A particle in a polyiamond of 32 triangles

·· ▼A ▲B ▼C ▲D ·· ·· ·· ·· ··
·· ▲E ▼F ▲G ▼H ▲I ▼J ▲K ·· ··
▲L ▼M ▲N ▼O ▲P ▼Q ▲R ▼S ▲T ▼U
·· ▲V ▼W ▲X ▼Y ▲Z ▼a ▲b ▼c ··
·· ·· ·· ▼d ▲e ▼f ·· ·· ·· ··

These equilateral triangles of side 1 are joined along their common edges. Bound the lowest eigenvalue λ₁ of the continuum −∇² with hard walls. Where is the particle?

Bounds are rounded outwards (lower ones down, upper ones up), and the tabulated levels μ are rounded down. Gaps come from the printed bounds.

The area is 8√3, so Faber–Krahn gives λ₁ ≥ 1.311. Along the three lattice directions, chord lengths ℓ are at most (5, 5, 4) in O and P; (5, 4, 4) in G, N, Q, R, Y and Z; (4, 4, 4) in H, I, W, X and a. Each chord costs at least π²/ℓ², |∇ψ|² is 2/3 of the three squared derivatives' sum, and no triangle, listed or not, has a smaller Σ1/ℓ² than the first, so λ₁ ≥ (2π²/3)(1/25 + 1/25 + 1/16) ≥ 0.9376.

Crouzeix–Raviart functions are linear on each triangle and match only at edge midpoints. Their lowest level μ obeys μu = 16u − 4s, where s sums u over the other edges of an edge's two triangles. By Collatz–Wielandt, the largest s/u for any positive u on the 39 inner edges bounds μ from below:

edge | u | s | s/u ≤
AB | 16 | 19 + 36 = 55 | 3.438
BC | 19 | 16 + 36 + 17 = 69 | 3.632
BF | 36 | 16 + 19 + 35 + 61 = 131 | 3.639
CD | 17 | 19 + 41 = 60 | 3.530
DH | 41 | 17 + 68 + 63 = 148 | 3.610
EF | 35 | 36 + 31 + 61 = 128 | 3.658
EM | 31 | 35 + 24 + 54 = 113 | 3.646
FG | 61 | 36 + 35 + 68 + 84 = 223 | 3.656
GH | 68 | 41 + 61 + 84 + 63 = 249 | 3.662
GO | 84 | 61 + 68 + 81 + 96 = 306 | 3.643
HI | 63 | 41 + 68 + 44 + 77 = 230 | 3.651
IJ | 44 | 63 + 77 + 21 = 161 | 3.660
IQ | 77 | 63 + 44 + 94 + 80 = 281 | 3.650
JK | 21 | 44 + 31 = 75 | 3.572
KS | 31 | 21 + 57 + 33 = 111 | 3.581
LM | 24 | 31 + 54 = 85 | 3.542
MN | 54 | 31 + 24 + 81 + 61 = 197 | 3.649
NO | 81 | 84 + 54 + 61 + 96 = 295 | 3.642
NW | 61 | 54 + 81 + 32 + 56 = 223 | 3.656
OP | 96 | 84 + 81 + 94 + 91 = 350 | 3.646
PQ | 94 | 77 + 96 + 91 + 80 = 344 | 3.660
PY | 91 | 96 + 94 + 71 + 72 = 333 | 3.660
QR | 80 | 77 + 94 + 57 + 64 = 292 | 3.650
RS | 57 | 31 + 80 + 64 + 33 = 208 | 3.650
Ra | 64 | 80 + 57 + 59 + 38 = 234 | 3.657
ST | 33 | 31 + 57 + 14 + 18 = 120 | 3.637
TU | 14 | 33 + 18 = 51 | 3.643
Tc | 18 | 33 + 14 + 16 = 63 | 3.500
VW | 32 | 61 + 56 = 117 | 3.657
WX | 56 | 61 + 32 + 71 + 40 = 204 | 3.643
XY | 71 | 91 + 56 + 40 + 72 = 259 | 3.648
Xd | 40 | 56 + 71 + 16 = 143 | 3.575
YZ | 72 | 91 + 71 + 59 + 41 = 262 | 3.639
Za | 59 | 64 + 72 + 41 + 38 = 215 | 3.645
Zf | 41 | 72 + 59 + 16 = 147 | 3.586
ab | 38 | 64 + 59 + 16 = 139 | 3.658
bc | 16 | 18 + 38 = 56 | 3.500
de | 16 | 40 + 16 = 56 | 3.500
ef | 16 | 41 + 16 = 57 | 3.563

So μ ≥ 16 − 4×249/68 = 23/17, from GH. Liu's bound 1/λ₁ ≤ 1/μ + (0.1893h)² allows for what such functions miss on triangles of side h. With h = 1 it gives λ₁ ≥ 1.290. From above, take a continuous piecewise linear ψ with these values on the lattice with h = 1/2, where dots lie on the wall:

     ·   ·   ·   ·   ·
       ·   2   3   3   ·
         ·   5   7   6   ·   ·   ·
       ·   6  10  12  10   7   4   ·
     ·   5  10  14  16  14  10   5   ·   ·   ·
   ·   2   7  13  17  17  14  10   5   2   ·
 ·   ·   ·   8  14  16  15  11   7   3   ·
       ·   3   8  12  12   9   6   3   ·
     ·   ·   ·   6   8   6   ·   ·   ·
               ·   3   3   ·
                 ·   ·   ·

With Σψ² = 4161 and Σψψ′ = 11191 over neighbouring pairs, λ₁ ≤ 32(12483 − 11191)/(12483 + 11191) ≤ 1.747. On finer meshes, the same two methods give:

h | edges | μ | lower | upper | gap/upper | time
1/2 | 174 | 1.5507 | 1.529 | 1.736 | 12% | 10 ms
1/4 | 732 | 1.599 | 1.593 | 1.663 | 4.2% | 30 ms
1/8 | 3000 | 1.6165 | 1.615 | 1.640 | 1.5% | 60 ms
1/16 | 12144 | 1.6230 | 1.6226 | 1.6314 | 0.54% | 0.5 s (also bounding λ₂ to λ₅)

Given λ₂ ≥ 3.5 from the last mesh, Lehmann–Goerisch with 2737 quartic functions narrows this to 1.626968 ≤ λ₁ ≤ 1.627000.

From the largest down, the probabilities in the best trial state, and in brackets those of the Crouzeix–Raviart eigenvector at h = 1 (both uncertified), are P 12.8% (11.8%), Q 10.6% (9.5%), O 10.4% (10.2%), Y 8.6% (8.1%), G 7.2% (6.9%), R 6.7% (6.1%), I 5.4% (5.3%), N 5.0% (5.8%), H 4.5% (4.6%), Z 4.4% (4.5%), a 4.0% (3.9%), X 3.8% (4.2%) and the other 20 together 16.6% (19.1%).